A ferromagnet with one antiferromagnetic bond on a strip of three triangles

For spins ½, Dᵢⱼ = 1/4 − Sᵢ·Sⱼ projects a pair on its singlet. Up to which K is the polarized state, of energy 0, a ground state?
  (a) H = D₁₂ + D₁₃ + D₂₃ + D₂₄ + D₃₄ + D₄₅ − K·D₃₅
  (b) H = 4D₁₃ + D₂₃ + 4D₂₄ + 4D₃₄ + D₃₅ + 4D₄₅ − K·D₁₂
  (c) H = D₁₃ + D₂₃ + D₂₄ + D₃₄ + D₃₅ + D₄₅ − K·D₁₂
  (d) H = 4D₁₃ + D₂₃ + 2D₂₄ + D₃₄ + 4D₃₅ + D₄₅ − K·D₁₂

Bounds are rounded outwards (lower ones down, upper ones up).

(a) By the octopus inequality of Caputo, Liggett and Richthammer, a star of positive couplings obeys Σᵢ JᵢDₖᵢ ≥ Σ JᵢJⱼDᵢⱼ/ΣJ, summed over the pairs of its ends, just as a star of conductances equals a mesh. Remove sites 1, 2 and 4 in turn:
  D₁₂ + D₁₃ ≥ (1/2)D₂₃, making (3/2)D₂₃
  (3/2)D₂₃ + D₂₄ ≥ (3/5)D₃₄, making (8/5)D₃₄
  (8/5)D₃₄ + D₄₅ ≥ (8/13)D₃₅
So H ≥ (8/13 − K)D₃₅, whatever the number of flipped spins.

One flipped spin with amplitudes cᵢ has 2⟨ψ|Dᵢⱼ|ψ⟩ = (cᵢ − cⱼ)². Take the network's voltages, in reverse order: c₃ = 13, c₅ = 0,
  c₄ = (8c₃ + 5c₅)/13 = 8
  c₂ = (3c₃ + 2c₄)/5 = 11
  c₁ = (c₂ + c₃)/2 = 12
Then 2⟨ψ|H|ψ⟩ = 1² + 1² + 2² + 3² + 5² + 8² − 13²K = 104 − 169K. The threshold is exactly K = 8/13 ≈ 0.6154.

Subtracting the mean of c leaves this unchanged, and makes the squared norm 498 − 44²/5 = 554/5. At K = 1, then, the ground-state energy is at least 8/13 − 1 = −5/13 ≥ −0.3847 and at most (104 − 169)/(2·(554/5)) = −325/1108 ≤ −0.2933. Numerically (uncertified) it is −0.308.

(b) Remove sites 5, 4 and 3 in turn:
  D₃₅ + 4D₄₅ ≥ (4/5)D₃₄, making (24/5)D₃₄
  4D₂₄ + (24/5)D₃₄ ≥ (24/11)D₂₃, making (35/11)D₂₃
  4D₁₃ + (35/11)D₂₃ ≥ (140/79)D₁₂
So H ≥ (140/79 − K)D₁₂.

The voltages are c₁ = 79, c₂ = 0,
  c₃ = (44c₁ + 35c₂)/79 = 44
  c₄ = (5c₂ + 6c₃)/11 = 24
  c₅ = (c₃ + 4c₄)/5 = 28
Then 2⟨ψ|H|ψ⟩ = 4·35² + 44² + 4·24² + 4·20² + 16² + 4·4² − 79²K = 11060 − 6241K. The threshold is exactly K = 140/79 ≈ 1.7722.

The squared norm becomes 9537 − 175²/5 = 3412. At K = 2, then, the ground-state energy is at least 140/79 − 2 = −18/79 ≥ −0.2279 and at most (11060 − 12482)/(2·3412) = −711/3412 ≤ −0.2083. Numerically it is −0.209.

(c) Remove sites 5, 4 and 3 in turn:
  D₃₅ + D₄₅ ≥ (1/2)D₃₄, making (3/2)D₃₄
  D₂₄ + (3/2)D₃₄ ≥ (3/5)D₂₃, making (8/5)D₂₃
  D₁₃ + (8/5)D₂₃ ≥ (8/13)D₁₂
So H ≥ (8/13 − K)D₁₂.

The voltages are c₁ = 13, c₂ = 0,
  c₃ = (5c₁ + 8c₂)/13 = 5
  c₄ = (2c₂ + 3c₃)/5 = 3
  c₅ = (c₃ + c₄)/2 = 4
Then 2⟨ψ|H|ψ⟩ = 8² + 5² + 3² + 2² + 1² + 1² − 13²K = 104 − 169K. The threshold is exactly K = 8/13 ≈ 0.6154.

The squared norm becomes 219 − 25²/5 = 94. At K = 1, then, the ground-state energy is at least 8/13 − 1 = −5/13 ≥ −0.3847 and at most (104 − 169)/(2·94) = −65/188 ≤ −0.3457. Numerically it is −0.355.

(d) Remove sites 5, 4 and 3 in turn:
  4D₃₅ + D₄₅ ≥ (4/5)D₃₄, making (9/5)D₃₄
  2D₂₄ + (9/5)D₃₄ ≥ (18/19)D₂₃, making (37/19)D₂₃
  4D₁₃ + (37/19)D₂₃ ≥ (148/113)D₁₂
So H ≥ (148/113 − K)D₁₂.

The voltages are c₁ = 113, c₂ = 0,
  c₃ = (76c₁ + 37c₂)/113 = 76
  c₄ = (10c₂ + 9c₃)/19 = 36
  c₅ = (4c₃ + c₄)/5 = 68
Then 2⟨ψ|H|ψ⟩ = 4·37² + 76² + 2·36² + 40² + 4·8² + 32² − 113²K = 16724 − 12769K. The threshold is exactly K = 148/113 ≈ 1.3097.

The squared norm becomes 24465 − 293²/5 = 36476/5. At K = 2, then, the ground-state energy is at least 148/113 − 2 = −78/113 ≥ −0.6903 and at most (16724 − 25538)/(2·(36476/5)) ≤ −0.6040. Numerically it is −0.618.